Ground-state phase diagram of the hard-core lattice gas on the close-packed bilayer

The infinite close-packed bilayer consists of the integer points (x, y, z) with z = 0 or 1 and x − y ≡ z mod 3, with metric R² = x² + xy + y² + 2z². Each site has an occupation n = 0 or 1, and H = Σ V nᵢnⱼ − Σ μ nᵢ, counting each pair once, with couplings labelled by symmetry class. No two particles may form a pair of class 1 or 1′.

class | R² | example | pairs per site
1 | 3 | (0,0,0) to (1,1,0), Δz = 0 | 3
1′ | 3 | (0,0,0) to (1,0,1), Δz = ±1 | 3/2
2 | 6 | (0,0,0) to (0,2,1) | 3/2
3′ | 9 | (0,0,0) to (2,1,1), Δz = ±1 | 3

Bound the ground-state energy per site, E₀, for all real V₂, V₃′ and μ.

With spatial averages θ = ⟨n⟩ and P = ⟨nᵢnⱼ⟩, the energy per site is E = −μθ + (3/2)V₂P₂ + 3V₃′P₃′. An inequality that holds in every state of a small cluster can be averaged over all the cluster's symmetry images. That makes it a linear constraint on these moments in any configuration, periodic or not. Below, a, b, c, … are the values on a cluster's sites, in order, and brackets give the classes of their pairs.

On the right triangle a (0,0,0), b (2,1,1), c (0,2,1) [bc excluded; ac in class 2; ab in 3′], the integer N = b+c−a has ⟨N⟩ = θ and ⟨N²⟩ = 3θ − 2P₂ − 2P₃′, so N(N−1) ≥ 0 gives L₁ = θ − P₂ − P₃′ ≥ 0.
On the tetrahedron a (2,−1,0), b (0,0,0), c (3,0,0), d (0,2,1) [ab, ac excluded; bd in 2; bc in a further class 3, with R² = 9; ad, cd in 3′], N = a+b+c−d has ⟨N⟩ = 2θ and ⟨N²⟩ = 4θ − 2P₂ − 4P₃′ + 2P₃, so N(N−1) ≥ 0 gives θ − P₂ − 2P₃′ + P₃ ≥ 0. On the tetrahedron a (0,0,0), b (0,3,0), c (1,0,1), d (−1,1,1) [ac, ad, cd excluded; ab in 3; bc, bd in 3′], N = a−b+c+d has ⟨N⟩ = 2θ and ⟨N²⟩ = 4θ − 4P₃′ − 2P₃, so N(N−1) ≥ 0 gives θ − 2P₃′ − P₃ ≥ 0. Adding these two cancels P₃ and leaves L₂ = 2θ − P₂ − 4P₃′ ≥ 0.
On the regular octahedron a (0,0,0), b (1,1,0), c (−1,2,0), d (1,0,1), e (−1,1,1), f (0,2,1) [ab, ac, ad, ae, bc, bd, bf, ce, cf, de, df, ef excluded; af, be, cd in 2], N = a+b+c+d+e+f has ⟨N⟩ = 6θ and ⟨N²⟩ = 6θ + 6P₂, so (N−1)(N−2) ≥ 0 gives L₃ = 1 − 6θ + 3P₂ ≥ 0.
On a (0,0,0), b (1,1,0), c (−1,2,0), d (1,0,1), e (2,1,1), f (0,2,1) [ab, ac, ad, bc, bd, be, bf, cf, de, df, ef excluded; af, cd in 2; ae, ce in 3′], N = a+b+c+d+e+f has ⟨N⟩ = 6θ and ⟨N²⟩ = 6θ + 4P₂ + 4P₃′, so (N−1)(N−2) ≥ 0 gives L₄ = 1 − 6θ + 2P₂ + 2P₃′ ≥ 0.

These, with the obvious P₂ ≥ 0 and P₃′ ≥ 0, enclose a polytope with 5 vertices. As E is linear, its least value at a vertex bounds E₀ from below.

vertex | k with Lₖ = 0 | θ | P₂ | P₃′ | E
I | 1, 2 | 0 | 0 | 0 | 0
II | 3, 4 | 1/6 | 0 | 0 | −μ/6
III | 1, 4 | 1/4 | 1/4 | 0 | (3V₂ − 2μ)/8
IV | 1, 2, 3, 4 | 1/4 | 1/6 | 1/12 | (V₂ + V₃′ − μ)/4
V | 2, 3 | 1/6 | 0 | 1/12 | (3V₃′ − 2μ)/12

Periodic structures realize these:
I: the empty lattice.
II: particles only where 3x + z ≡ 0 mod 9 (6-site cell).
III: particles only at (0,0,0), (0,2,1), with periods (2,2,0), (−2,4,0) (8-site cell).
IV: particles only where y + 2z ≡ 0 mod 4 (8-site cell).
V: particles only where 4x − y ≡ 0, 7 mod 18 (12-site cell).

As all 5 are realized, the bound is always exact. A realized vertex is a ground state wherever no adjacent vertex (in brackets) is lower:
I: μ ≤ 0 (II), 3V₂ ≥ 2μ (III), V₂ + V₃′ ≥ μ (IV), 3V₃′ ≥ 2μ (V).
II: μ ≥ 0 (I), 9V₂ ≥ 2μ (III), 3V₂ + 3V₃′ ≥ μ (IV), V₃′ ≥ 0 (V).
III: 2μ ≥ 3V₂ (I), 2μ ≥ 9V₂ (II), 2V₃′ ≥ V₂ (IV).
IV: μ ≥ V₂ + V₃′ (I), μ ≥ 3V₂ + 3V₃′ (II), V₂ ≥ 2V₃′ (III), μ ≥ 3V₂ (V).
V: 2μ ≥ 3V₃′ (I), V₃′ ≤ 0 (II), 3V₂ ≥ μ (IV).

The last table starts from the box in which each moment has its own range, and admits the Lₖ by cluster size. It counts the region's vertices and those that a structure realizes. The searches whose results were kept took 0.09 s, with candidate clusters and inequalities already listed.

inequalities | vertices | realized | relative volume
none | 8 | 1 | 1040
up to 3 sites | 4 | 1 | 173
up to 4 sites | 5 | 1 | 115
up to 6 sites | 5 | 5 | 1.00